Ground-state phase diagram of the Ising model on the rectangular lattice

The infinite rectangular lattice consists of the integer points (x, y), with metric R² = x² + 2y². Each site has a spin σ = ±1, and H = Σ J σᵢσⱼ, counting each pair once, with couplings labelled by symmetry class.

class | R² | example | pairs per site
1 | 1 | (0,0) to (1,0) | 1
2 | 2 | (0,0) to (0,1) | 1
6 | 8 | (0,0) to (0,2) | 1

Bound the ground-state energy per site, E₀, for all real J₁, J₂ and J₆.

With spatial averages C = ⟨σᵢσⱼ⟩, the energy per site is E = J₁C₁ + J₂C₂ + J₆C₆. An inequality that holds in every state of a small cluster can be averaged over all the cluster's symmetry images. That makes it a linear constraint on these moments in any configuration, periodic or not. Below, a, b, c, … are the values on a cluster's sites, in order, and brackets give the classes of their pairs.

On the straight row a (0,0), b (0,1), c (0,2) [ab, bc in class 2; ac in 6], ⟨(a−b+c)²⟩ = 3 − 4C₂ + 2C₆ ≥ 1, as the sum is odd, so L₁ = 1 − 2C₂ + C₆ ≥ 0.
On the sites of L₁, (a+b+c)² ≥ 1 gives L₂ = 1 + 2C₂ + C₆ ≥ 0.

These, with the obvious 1 + C₁ ≥ 0, 1 − C₁ ≥ 0 and 1 − C₆ ≥ 0, enclose a polytope with 6 vertices. As E is linear, its least value at a vertex bounds E₀ from below.

vertex | k with Lₖ = 0 | C₁ | C₂ | C₆ | E
I | 1 | 1 | 1 | 1 | J₁ + J₂ + J₆
II | 2 | 1 | −1 | 1 | J₁ − J₂ + J₆
III | 1 | −1 | 1 | 1 | J₂ + J₆ − J₁
IV | 2 | −1 | −1 | 1 | J₆ − J₁ − J₂
V | 1, 2 | 1 | 0 | −1 | J₁ − J₆
VI | 1, 2 | −1 | 0 | −1 | −J₁ − J₆

Periodic structures realize these:
I: σ = +1 everywhere.
II: σ = −1 only where y ≡ 0 mod 2 (2-site cell).
III: σ = −1 only where x ≡ 0 mod 2 (2-site cell).
IV: σ = −1 only where x + y ≡ 0 mod 2 (2-site cell).
V: σ = −1 only where y ≡ 0, 1 mod 4 (4-site cell).
VI: σ = −1 only where 2x + y ≡ 0, 1 mod 4 (4-site cell).

As all 6 are realized, the bound is always exact. A realized vertex is a ground state wherever no adjacent vertex (in brackets) is lower:
I: J₂ ≤ 0 (II), J₁ ≤ 0 (III), J₂ + 2J₆ ≤ 0 (V).
II: J₂ ≥ 0 (I), J₁ ≤ 0 (IV), J₂ ≥ 2J₆ (V).
III: J₁ ≥ 0 (I), J₂ ≤ 0 (IV), J₂ + 2J₆ ≤ 0 (VI).
IV: J₁ ≥ 0 (II), J₂ ≥ 0 (III), J₂ ≥ 2J₆ (VI).
V: J₂ + 2J₆ ≥ 0 (I), 2J₆ ≥ J₂ (II), J₁ ≤ 0 (VI).
VI: J₂ + 2J₆ ≥ 0 (III), 2J₆ ≥ J₂ (IV), J₁ ≥ 0 (V).

The last table starts from the box in which each moment has its own range, and admits the Lₖ by cluster size. It counts the region's vertices and those that a structure realizes. The searches whose results were kept took 0.3 s.

inequalities | vertices | realized | relative volume
none | 8 | 4 | 2.00
up to 3 sites | 6 | 6 | 1.00